Ising star of four spins with a mode that stretches one bond

With Pauli matrices X, Y, Z, and no cut-off on the quanta, whose energy is the unit,
H = h + a†a + gV(a + a†), g = 0.8,
h = 0.5(X₁ + X₂ + X₃ + X₄) + Z₁Z₂ + Z₁Z₃ + Z₁Z₄,
V = Z₁Z₄.
Enclose the lowest energy E.

Bounds are rounded outwards (lower ones down, upper ones up). Gaps come from the printed numbers.

h has the lowest level −3.44949. With |A|² = A†A, dropping |a + gV|² leaves h − 0.64V² ≥ −4.090, where
V² = 1.
The bound ignores the commutators
C = [h, V] = −i(Y₁Z₄ + Z₁Y₄),
D = [V, C] = −2(X₁ + X₄),
C†C = 2 + 2X₁X₄.

Eigenstates have ⟨[H, Va]⟩ = ⟨(C − V)a − gV²⟩ = 0. Adding cg times this and its adjoint turns the square into |a + g(1 − c)V − gcC|², and leaves h − g²[(1 + c²)V² − c(1 − c)D + c²C†C]. Its lowest level, a lower bound on E for any c, is at least −4.049 at c = 0.05, −4.028 at 0.1, −4.027 at 0.15, −4.044 at 0.2 and −4.077 at 0.25 (near the best of eleven values tried, 7 ms in all). For c = 0.15 the operator is
h − 0.6544V² + 0.0816D − 0.0144C†C = −0.6832 + 0.3368(X₁ + X₄) + 0.5(X₂ + X₃) + Z₁Z₂ + Z₁Z₃ + Z₁Z₄ − 0.0288X₁X₄.

The adiabatic bound works with the coordinate q = (a + a†)/2 instead. The zero-point energy of an oscillator of frequency κ gives a†a ≥ (1 − κ²)q² − (1 − κ)/2, and what is left can be minimized at each q. The lowest level of h + 1.6qV is concave in q, so it lies above its chords, and its slope is at most 1.6 in size. At q = −1, −0.8, …, 1 it is at least −3.141, −2.963, −2.905, −2.998, −3.198, −3.45, −3.728, −4.02, −4.32, −4.625, −4.933. With κ = 0.35 the worst piece is −3.393 − 1.54q + 0.8775q² − 0.325, at q ≈ 0.877, so E ≥ −4.394. A finer and wider grid gives −4.394 at κ = 0.35, and a coherent state at q = 0.75 gives E ≤ −3.985.

Ritz gives −3.830 with 1 quantum, −3.953 with 2, −3.9962 with 4 and −3.9978030 with 8. From below, E ≥ x if every 16×16 pivot Fₙ = h + n − x − (n + 1)g²VFₙ₊₁⁻¹V is positive, where a completed square shows Fₙ ≥ n/2 for large n. With that and Ritz at 16 quanta, E is in [−3.9978033, −3.9978032] (20 ms). Relative to the shift from h's level (≈ 0.548) the gaps are 17% (square), 5.3% (commutator) and 72% (adiabatic).

uncertified means | h | D | C†C
lowest level at c = 0 | −3.45 | 1.63 | 2.67
at c = 0.15 | −3.43 | 1.17 | 2.57
Ritz state, with ⟨a†a⟩ ≈ 0.57 | −3.40 | 0.98 | 2.55

As g varies, with the lower bounds on the left:
g | square | commutator (c) | adiabatic (κ) | E | coherent state
0.2 | −3.490 | −3.485 (0.15) | −3.630 (0.82) | [−3.482, −3.481] | −3.478
0.4 | −3.610 | −3.591 (0.15) | −3.841 (0.65) | [−3.579, −3.578] | −3.569
0.6 | −3.810 | −3.770 (0.15) | −4.091 (0.45) | [−3.749, −3.748] | −3.735
0.8 | −4.090 | −4.027 (0.15) | −4.394 (0.35) | [−3.998, −3.997] | −3.985
1.2 | −4.890 | −4.778 (0.1) | −5.202 (0.15) | [−4.751, −4.750] | −4.743
1.6 | −6.010 | −5.877 (0.05) | −6.317 (0.1) | [−5.845, −5.844] | −5.840